Driven two-photon Jaynes–Cummings model with a Kerr term: third level of a sector

A doublet (σz = ±1, σ₊ = σ₋† = |↑⟩⟨↓|) couples to an untruncated oscillator a. In units of a's quantum,
H = a†a + 0.5σz + 0.02a†²a² + 0.25(a²σ₊ + a†²σ₋) + 0.5(σ₊ + σ₋).
Enclose the third-lowest eigenvalue E among the states that H connects to |1,↓⟩ (one quantum).

Bounds are rounded outwards (lower ones down, upper ones up). Gaps come from the printed numbers.

a²σ₊ annihilates |1,↓⟩, and σ₊ and a†²σ₋ alternately generate |1,↓⟩, |1,↑⟩, |3,↓⟩, |3,↑⟩, |5,↓⟩, …. In this chain d(n) = ⟨n|H|n⟩ and β(n) = ⟨n−1|H|n⟩², counting sites from 0.
|2j+1,↓⟩: d(2j) = (2j+1) − 0.5 + 0.02(2j+1)(2j) = 0.08j² + 2.04j + 0.5, β(2j) = 0.0625(2j+1)(2j).
|2j+1,↑⟩: d(2j+1) = (2j+1) + 0.5 + 0.02(2j+1)(2j) = 0.08j² + 2.04j + 1.5, β(2j+1) = 0.25.
Thus d = 0.5, 1.5, 2.62, 3.62, 4.9, 5.9, 7.34, 8.34, … and β = 0, 0.25, 0.375, 0.25, 1.25, 0.25, 2.625, 0.25, ….

For any weight q > 0, a link can lower the energy by at most qψ(n)² + (β/q)ψ(n−1)², by a completed square. So H ≥ diag R, with R(n) = d(n) − q(n) − β(n+1)/q(n+1) and q(0) = 0. For the tail, q(2j) = 0.25(2j+1) and q(2j+1) = 1.25 give, for n ≥ 1,
R(2j) = 0.08j² + 2.04j + 0.5 − 0.25(2j+1) − 0.2 = 0.08j² + 1.54j + 0.05,
R(2j+1) = 0.08j² + 2.04j + 1.5 − 1.25 − 0.25(2j+2) = 0.08j² + 1.54j − 0.25.
Beyond site 6, R(n) ≥ R(7) = 5.09 ≥ x = 2.545, so there the pivots of H − x, eliminated inwards by p(n) = d(n) − x − β(n+1)/p(n+1), are at least q(n). From q(7) = 1.25, rounding down:
p(6): 4.795 − 0.25/1.25 → 4.595
p(5): 3.355 − 2.625/4.595 → 2.783
p(4): 2.355 − 0.25/2.783 → 2.265
p(3): 1.075 − 1.25/2.265 → 0.523
p(2): 0.075 − 0.25/0.523 → −0.404
p(1): −1.045 + 0.375/0.404 → −0.117
p(0): −2.045 + 0.25/0.117 → 0.091
With two negative pivots, Sylvester's law of inertia allows at most two levels below x, so E ≥ 2.545.

Cutting the chain after site 6 can only raise each level (Ritz). At x = 2.547, rounding up:
p(6): 4.793 → 4.793
p(5): 3.353 − 2.625/4.793 → 2.806
p(4): 2.353 − 0.25/2.806 → 2.264
p(3): 1.073 − 1.25/2.264 → 0.521
p(2): 0.073 − 0.25/0.521 → −0.406
p(1): −1.047 + 0.375/0.406 → −0.123
p(0): −2.047 + 0.25/0.123 → −0.014
Three are negative, so E < 2.547.

Likewise, with more digits and enough sites to converge, for levels 1 to 4:
level | uncoupled | lower | upper
1 | 0.5 | 0.2661 | 0.2662
2 | 1.5 | 1.4195 | 1.4196
3 | 2.62 | 2.5464 | 2.5465
4 | 3.62 | 3.3043 | 3.3044
Levels 3 and 4 stay at least 0.757 apart.

Levels 2 to 4 have the mean spacing D ≈ 0.942. Each row is a separate certificate, whose pivots keep more digits than the worked ones.
last site kept | lower (pivots) | upper (chain cut there) | gap/D | time
2 | 1.37 (tail) | 2.91 | 1.6 | 2 ms
3 | 2.32 | 2.70 | 0.40 | 3 ms
4 | 2.536 | 2.554 | 0.019 | 3 ms
5 | 2.5424 | 2.5477 | 0.0056 | 4 ms
7 | 2.5463981 | 2.5464054 | 7.7e-6 | 3 ms
8 | 2.546403738 | 2.546403789 | 5.4e-8 | 3 ms
(tail): set by the least R further out.

The uncertified eigenvector's largest weights are 38% on |3,↓⟩, 35% on |3,↑⟩ and 17% on |1,↑⟩, with ⟨a†a⟩ ≈ 2.82 and ⟨σz⟩ ≈ 0.044.